Sums of squares for a spin-½ chain with XZX, XX and XZ terms

Each site n ∈ ℤ has a spin ½, with Pauli matrices Xₙ, Yₙ, Zₙ, and

H = Σₙ [XₙZₙ₊₁Xₙ₊₂ − XₙXₙ₊₁ + XₙZₙ₊₁].

Bound the ground-state energy per site, e, by writing H as a constant plus squares.

Bounds are rounded outwards (lower ones down, upper ones up), but values after ≈ are rounded to the nearest. Gaps come from the printed numbers.

Term by term, e ≥ −3. Anticommuting terms do better: (X₁Z₂ + X₂Z₃X₄ − X₂X₃)² = 3, so e ≥ −√3 ≥ −1.733.

A square A†A has a nonnegative mean, and a Pauli string's lies in [−1, 1]. Write ≃ for equality once summed over translates.
A = 7 + 4X₁Z₂ − 4X₂X₃ + 4X₂Z₃X₄ has A†A = 97 + 56X₁Z₂ − 56X₂X₃ + 56X₂Z₃X₄ ≃ 97 − 56X₁X₂ + 56X₁Z₂ + 56X₁Z₂X₃.
The summand of H is then ≃ (1/56) A†A − 97/56, so e ≥ −97/56 ≈ −1.7321. That does no better than the anticommuting sets.

Matrix-product states of bond dimension χ give e ≤ −1.723696 (χ = 2) and −1.723700 (χ = 4 to 32). The best product state found has −1.560197, which puts the correlation energy at about 0.163503. Gaps to −1.723700 below are fractions of that.

A semidefinite program finds the best squares built from all strings, of limited length, in a window of sites, with leftover terms of H bounded by their size:

most factors | most sites spanned | window | strings | e ≥ | gap | time
1 | 1 | 4 | 13 | −2.415 | 423% | 0.01 s
1 | 1 | 12 | 37 | −2.415 | 423% | 0.02 s
2 | 2 | 4 | 40 | −1.72392 | 0.13% | 0.03 s
2 | 2 | 10 | 112 | −1.723719 | 0.012% | 0.4 s
2 | 3 | 6 | 100 | −1.723701 | 0.00061% | 0.2 s

So −1.723701 ≤ e ≤ −1.723700. The lower bound comes from the row (2, 3, 6), by a separate certificate that is not printed.

uncertified mean | best row's optimum | trial state
XₙZₙ₊₁Xₙ₊₂ | −0.625 | −0.625
XₙXₙ₊₁ | 0.597 | 0.597
XₙZₙ₊₁ | −0.502 | −0.502